Stretching zero-point energy of HZnCl

Consider the 2 bonds of HZnCl, leaving out all other motion: 1 is Zn–Cl (2.117 Å, a = 1.44 Å⁻¹); 2 is Zn–H (1.514 Å, a = 1.47 Å⁻¹). With Δrᵢ a bond's extension and aᵢ its Morse parameter, let xᵢ = aᵢΔrᵢ ∈ ℝ, pᵢ = −i∂/∂xᵢ and yᵢ = 1 − exp(−xᵢ). Wilson's kinetic matrix and B3LYP/def2-TZVPP force constants, rounded and without couplings under 0.4%, give symmetric matrices g and f. In cm⁻¹, H = p·gp + y·fy, with

p·gp = 1.55p₁² + 36.7p₂² − 1.1p₁p₂,
y·fy = 28400y₁² + 27000y₂².

Bound its lowest eigenvalue E. All claims are about this model, not about experiment.

Bounds, including any figure marked "at least" or "at most", are rounded outwards (lower ones down, upper ones up); within lower bounds, ε and d·η/2 are rounded up, and the bonds' energies down, while the full N is shrunk slightly. The percentages below come from the printed numbers.

Uncoupled, each bond would be a Morse oscillator with energy √(gᵢᵢfᵢᵢ) − gᵢᵢ/4, in all 209.4219 + 986.2646 = 1195.6865. Since |2gᵢⱼpᵢpⱼ| ≤ ε(gᵢᵢpᵢ² + gⱼⱼpⱼ²) for ε = |gᵢⱼ|/√(gᵢᵢgⱼⱼ), and likewise for f, paying for the cross terms leaves the shares (0.927, 0.927) of the gᵢᵢ and (1, 1) of the fᵢᵢ. So E ≥ 201.64 + 949.91 = 1151.55, and with one quantum in bond 1 the next level is at least 1552.69.

Completing a square with any vector field F(x) gives p·gp ≥ div F − F·g⁻¹F. Take F = N(y − η) for a matrix N with diagonal d, so that div F = Σdᵢ(1 − yᵢ), and put η = f⁻¹d/2. What remains is a quadratic form, and

E ≥ tr N − d·η/2 whenever f − Nᵀg⁻¹N ⪰ 0.

For N = diag(193, 978) that matrix has the pivots 4240, 4.48, and E ≥ 1171 − 9.19. The choice N = √(gf) makes the matrix vanish. Its trace is half the sum of the harmonic frequencies 418.4, 1991.1, which before their rounding is at least 1204.78759. It has d = (209.43, 995.36) and η = (0.00369, 0.0184), whose unrounded values give d·η/2 ≤ 9.55962. A rounded version that passes the test exactly is N = [209.42, −12.33; −12.96, 995.34], which gives 1195.200.

From above, take the product of exp(−bᵢ(1 − mᵢ)xᵢ + bᵢyᵢ), with b = (135.4, 27.12) and means ⟨y⟩ = m = (0.00369, 0.0184). Its energy is 593.043 (kinetic) + 593.116 (variances) + 9.528 (m·fm). Ritz's method multiplies it by polynomials in y. Each distance below is to the best opposite bound, 1195.228900 or 1195.228903, relative to the anharmonic correction 9.55962.

method | bound | distance | time
N diagonal | ≥ 1161.81 | 350% | 10 ms
N full (4 entries) | ≥ 1195.22797 | 0.0098% | 2 ms
degree 0 (1 function) | ≤ 1195.69 | 4.8% | 10 ms
degree 2 (6 functions) | ≤ 1195.2355 | 0.069% | 9 ms
degree 4 (15 functions) | ≤ 1195.228921 | 0.00022% | 10 ms
degree 6 (28 functions) | ≤ 1195.228903 | 3.1×10⁻⁵% | 10 ms

Temple's inequality, with the variance 0.001002 at degree 6 and the next level's bound 1552.69, gives E ≥ 1195.228900. That beats the full N. So 1195.228900 ≤ E ≤ 1195.228903 for HZnCl, and the uncoupled value is too high by at least 0.45.

Relative to the diagonal, bonds 1 and 2 are coupled by −0.073 in g and 0 in f, and their y's have correlation −0.028 in the Ritz state. Ignoring it costs at most 34 from below (N diagonal) and at most 0.47 from above (a product).

For other masses, recalculate the full N, and the Ritz value at degree 6 with b and m adapted to the new g. A deuteron on bond 2 makes g₂₂ = 18.64 and 913.3389 ≤ E ≤ 913.3406.

Gaps and ratios use the printed bounds unless stated. Intermediate decimals and uncertified values are each rounded from full precision. The final lower bound is from Temple's inequality. The rounded N that is printed proves less.